Building the Kantorovich potential of four electrons on 12 sites of a square lattice

A finite lattice model has four electrons, at most one per site. The sites are A (0,0), B (0,1), C (1,1), D (2,1), E (3,1), F (0,2), G (1,2), H (2,2), J (3,2), K (1,3), L (2,3), M (3,3):

  A
  B C D E
  F G H J
    K L M

The Coulomb pair energy 120/r is rounded to w = 120, 85, 60, 54, 42, 40, 38, 33, 28 at squared distances r² = 1, 2, 4, 5, 8, 9, 10, 13, 18. The mean occupations are ρ = A 0.05, B 0.1, C 0.1, D 0.15, E 0.2, F 0.1, G 0.2, H 0.4, J 0.45, K 0.35, L 0.95, M 0.95. A plan is a mixture of configurations (lists of occupied sites) with these means, and V is the least mean repulsion of any plan. No quantum state with these occupations has less.

The pair energies are
    B   C   D   E   F   G   H   J   K   L   M
A 120  85  54  38  60  54  42  33  38  33  28
B     120  60  40 120  85  54  38  54  42  33
C         120  60  85 120  85  54  60  54  42
D             120  54  85 120  85  54  60  54
E                  38  54  85 120  42  54  60
F                     120  60  40  85  54  38
G                         120  60 120  85  54
H                             120  85 120  85
J                                  54  85 120
K                                     120  60
L                                         120

Given any potential u on the sites, call a configuration's repulsion minus its sum of u its net energy. If c is the lowest of the 495 net energies, averaging gives V ≥ c + Σ u_i ρ_i. Start from the Hartree potential Σ_{j≠i} w_ij ρ_j, rounded: u = A 156, B 193, C 249, D 281, E 256, F 222, G 308, H 360, J 325, K 292, L 296, M 267. The lowest is CHJK, with c = 458 − 249 − 360 − 325 − 292 = −768, so V ≥ −768 + 1156.45 = 388.45.

If every lowest configuration has at most k electrons in a set S, but ρ(S) > k, raising u on S by δ gains δ(ρ(S) − k), until a fuller configuration ties. Each step scans many sets for an S with a large gain. It lists the configurations that are lowest, then one that ties with them soonest and its present net energy.
1. S = HJLM has ρ = 2.75 but gets 2 from CHJK. FHJL has 3 there, at 479 − 222 − 360 − 325 − 296 = −724, so δ = 44. Now u = (156, 193, 249, 281, 256, 222, 308, 404, 369, 292, 340, 311), c = −856, V ≥ 421.45.
2. S = LM has ρ = 1.9 but gets at most 1 from CHJK, FHJL. GJLM has 2 there, at 524 − 308 − 369 − 340 − 311 = −804, so δ = 52. Now u = (156, 193, 249, 281, 256, 222, 308, 404, 369, 292, 392, 363), c = −908, V ≥ 468.25.
3. S = KLM has ρ = 2.25 but gets at most 2 from FHJL, GJLM. HKLM has 3 there, at 590 − 404 − 292 − 392 − 363 = −861, so δ = 47. Now u = (156, 193, 249, 281, 256, 222, 308, 404, 369, 339, 439, 410), c = −1002, V ≥ 480.
4. S = ABE has ρ = 0.35 but gets none from GJLM, HKLM. BHLM has 1 there, at 454 − 193 − 404 − 439 − 410 = −992, so δ = 10. Now u = (166, 203, 249, 281, 266, 222, 308, 404, 369, 339, 439, 410), c = −1002, V ≥ 483.5.
5. S = ACDEHJL has ρ = 2.3 but gets 2 from BHLM, EHKM, GJLM, HKLM. CHLM has 3 there, at 506 − 249 − 404 − 439 − 410 = −996, so δ = 6. Now u = (172, 203, 255, 287, 272, 222, 308, 410, 375, 339, 445, 410), c = −1014, V ≥ 485.3.
6. S = ABCDEFGHJKL has ρ = 3.05 but gets 3 from BHLM, CHLM, EHKM, GJLM, HKLM. DJKL has 4 there, at 458 − 287 − 375 − 339 − 445 = −988, so δ = 26. Now u = (198, 229, 281, 313, 298, 248, 334, 436, 401, 365, 471, 410), c = −1092, V ≥ 486.6.
7. S = AF has ρ = 0.15 but gets none from BHLM, CHLM, DJKL, EHKM, GJLM, HKLM. FHLM has 1 there, at 477 − 248 − 436 − 471 − 410 = −1088, so δ = 4. Now u = (202, 229, 281, 313, 298, 252, 334, 436, 401, 365, 471, 410), c = −1092, V ≥ 487.2.
8. S = ABEFJKLM has ρ = 3.15 but gets at most 3 from BHLM, CHLM, DJKL, EHKM, FHLM, GJLM, HKLM. EKLM has 4 there, at 456 − 298 − 365 − 471 − 410 = −1088, so δ = 4. Now u = (206, 233, 281, 313, 302, 256, 334, 436, 405, 369, 475, 414), c = −1104, V ≥ 487.8.
9. S = ABCDEFJM has ρ = 2.1 but gets at most 2 from BHLM, DJKL, EHKM, EKLM, FHLM, GJLM, HKLM, JKLM. CJLM has 3 there, at 475 − 281 − 405 − 475 − 414 = −1100, so δ = 4. Now u = (210, 237, 285, 317, 306, 260, 334, 436, 409, 369, 475, 418), c = −1112, V ≥ 488.2.
10. S = ADM has ρ = 1.15 but gets 1 from BHLM, CJLM, DJKL, EHKM, EKLM, FHLM, GJLM, JKLM. AHLM has 2 there, at 428 − 210 − 436 − 475 − 418 = −1111, so δ = 1. Now u = (211, 237, 285, 318, 306, 260, 334, 436, 409, 369, 475, 419), c = −1113, V ≥ 488.35.
11. S = DEHJLM has ρ = 3.1 but gets 3 from AHLM, BHLM, CJLM, DJKL, DKLM, EHKM, EKLM, FHLM, GJLM, JKLM. EHLM has 4 there, at 524 − 306 − 436 − 475 − 419 = −1112, so δ = 1. Now u = (211, 237, 285, 319, 307, 260, 334, 437, 410, 369, 476, 420), c = −1116, V ≥ 488.45.

The lowest configurations can now be mixed into ρ, and such a plan attains the bound:
probability | configuration | repulsion | sum of u
0.2 | GJLM | 60 + 85 + 54 + 85 + 120 + 120 = 524 | 1640
0.1 | BHLM | 54 + 42 + 33 + 120 + 85 + 120 = 454 | 1570
0.1 | CJLM | 54 + 54 + 42 + 85 + 120 + 120 = 475 | 1591
0.1 | DKLM | 54 + 60 + 54 + 120 + 60 + 120 = 468 | 1584
0.1 | EHLM | 85 + 54 + 60 + 120 + 85 + 120 = 524 | 1640
0.1 | FHLM | 60 + 54 + 38 + 120 + 85 + 120 = 477 | 1593
0.1 | JKLM | 54 + 85 + 120 + 120 + 60 + 120 = 559 | 1675
0.05 | AHLM | 42 + 33 + 28 + 120 + 85 + 120 = 428 | 1544
0.05 | DJKL | 85 + 54 + 60 + 54 + 85 + 120 = 458 | 1574
0.05 | EHKM | 85 + 42 + 60 + 85 + 85 + 60 = 417 | 1533
0.05 | EKLM | 42 + 54 + 60 + 120 + 60 + 120 = 456 | 1572
Hence V = 0.2·524 + 0.1·454 + 0.1·475 + 0.1·468 + 0.1·524 + 0.1·477 + 0.1·559 + 0.05·428 + 0.05·458 + 0.05·417 + 0.05·456 = 488.45, which is 89.25 below the mean field, Σ_{i<j} w_ij ρ_i ρ_j ≈ 577.7. Relative to that 89.25, the gap was 112% initially, 9.5% after step 3, 2.1% after step 6, 0.28% after step 9 and 0.11% after step 10.

Other starting points would have given:
trial potential | u, rounded | lowest | V ≥ | gap
zero | 0, 0, 0, 0, 0, 0, 0, 0, 0, 0, 0, 0 | AEFM | 262 | 254%
the Fermi–Amaldi potential, 3/4 of Σ_{j≠i} w_ij ρ_j | 117, 145, 187, 210, 192, 167, 231, 270, 244, 219, 222, 200 | AHJK | 389.2 | 111%
the potential of ρ less the one unit of charge nearest the site (its own first) | 98, 121, 157, 184, 167, 139, 212, 288, 259, 214, 290, 261 | AHKM | 457.1 | 35%